Certified correlations of a spin-½ Heisenberg strip with two sites, two triangles and three squares per cell

Each cell n ∈ ℤ has spins aₙ and bₙ of length ½ (ħ = 1), and

H = Σₙ [−aₙ·bₙ − bₙ·aₙ₊₁ + aₙ·bₙ₊₁ + bₙ·aₙ₊₂ + aₙ·aₙ₊₂].

Bound the mean of O = aₙ·aₙ₊₁, averaged over n, in every ground state, and then other correlations.

Bounds are rounded outwards (lower ones down, upper ones up). Widths come from the printed bounds.

The spectrum of O runs from −0.75 to 0.25. A matrix-product state of bond dimension χ = 48 has energy at most U = −1.2732 per cell. A ground state of H is a trial state for H + tΣₙO, so if that operator's energy is at least L(t), then t⟨O⟩ ≥ L(t) − U.

For t = 2, that operator is the sum of the translates of

K = −0.6 a₁·b₁ − 0.4 a₂·b₂ − 0.4 b₁·a₂ − 0.6 b₂·a₃ + a₁·b₂ + b₁·a₃ + a₁·a₃ + a₁·a₂ + a₂·a₃.

The sectors of K begin at −2.101 for total spin ½, −1.267 for 3/2 and 0.75 for 5/2. So ⟨O⟩ ≥ (−2.101 + 1.2732)/2 ≥ −0.414.

For t = −2, take

K = 0.4 a₁·b₁ − 1.4 a₂·b₂ − 1.4 b₁·a₂ + 0.4 b₂·a₃ + a₁·b₂ + b₁·a₃ + a₁·a₃ − a₁·a₂ − a₂·a₃.

The sectors of K begin at −1.531 for total spin ½, −1.521 for 3/2 and −0.25 for 5/2. The lowest is a root of 1600λ³ + 1840λ² − 1460λ − 807. So ⟨O⟩ ≤ (−1.531 + 1.2732)/(−2) ≤ 0.129.

Averaged over translations, any state's density matrix on the consecutive sites a₁, b₁, a₂, b₂, a₃, b₃, a₄, b₄, a₅, b₅ (written a₁…b₅) has equal marginals on its first and last eight spins. Minimizing the energy over all such matrices, at round values of t picked with hindsight from the optimization below, gives:

t | L(t) | ⟨O⟩
−5 | −1.419 | ≤ 0.030
−2 | −1.286 | ≤ 0.007
−1 | −1.300 | ≤ 0.027
1 | −1.450 | ≥ −0.177
2 | −1.613 | ≥ −0.170
5 | −2.417 | ≥ −0.229

With t optimized for each side, and shown rounded, the interval closes as follows. Each row rests on separate certificates, which are not printed. Widths are fractions of the operator's spectral range.

best cluster tried of each length, by L(0) | L(0) | best t (lower, upper) | ⟨O⟩ | width | time
a₁…a₃ | −1.75001 | 4.54, −4.776 | −0.308 to 0.068 | 38% | 0.04 s
a₁…b₃ | −1.75001 | 5.48, −4.07 | −0.288 to 0.065 | 35% | 0.05 s
a₁…a₄ | −1.520 | 3.35, −4.3 | −0.232 to 0.039 | 27% | 0.06 s
a₁…b₄ | −1.459 | 2.48, −4.8 | −0.184 to 0.034 | 22% | 0.1 s
a₁…a₅ | −1.362 | 1.922, −2.45 | −0.171 to 0.015 | 19% | 0.2 s
a₁…b₅ | −1.350 | 1.62, −2.19 | −0.168 to 0.006 | 17% | 0.7 s

Without any U, a₁…b₅ allows −0.468 to 0.25; with U = −0.957 (χ = 1), −0.276 to 0.091; with U = −1.056 (χ = 2), −0.249 to 0.069; with U = −1.16 (χ = 4), −0.217 to 0.044; with U = −1.205 (χ = 8), −0.202 to 0.031.

The same method bounds other means. The last two columns, from the density matrix that gives L(0) and from the trial state, are uncertified.

operator | spectral range | proved on a₁…b₅ | width | at L(0) | trial state
aₙ·bₙ | 1 | 0.052 to 0.217 | 17% | 0.147 | 0.150
bₙ·aₙ₊₁ | 1 | 0.053 to 0.221 | 17% | 0.148 | 0.142
aₙ·bₙ₊₁ | 1 | −0.584 to −0.164 | 42% | −0.378 | −0.336
bₙ·aₙ₊₂ | 1 | −0.584 to −0.154 | 43% | −0.386 | −0.371
aₙ·aₙ₊₂ | 1 | −0.405 to −0.115 | 29% | −0.290 | −0.274
aₙ·aₙ₊₁ | 1 | −0.168 to 0.006 | 17% | −0.071 | −0.063
bₙ·bₙ₊₁ | 1 | −0.198 to 0.007 | 21% | −0.086 | −0.083
bₙ·bₙ₊₂ | 1 | −0.402 to −0.076 | 33% | −0.277 | −0.237
aₙ·bₙ₊₂ | 1 | −0.249 to 0.157 | 41% | −0.033 | −0.041

The signs of ⟨aₙ·aₙ₊₁⟩, ⟨bₙ·bₙ₊₁⟩ and ⟨aₙ·bₙ₊₂⟩ stay open.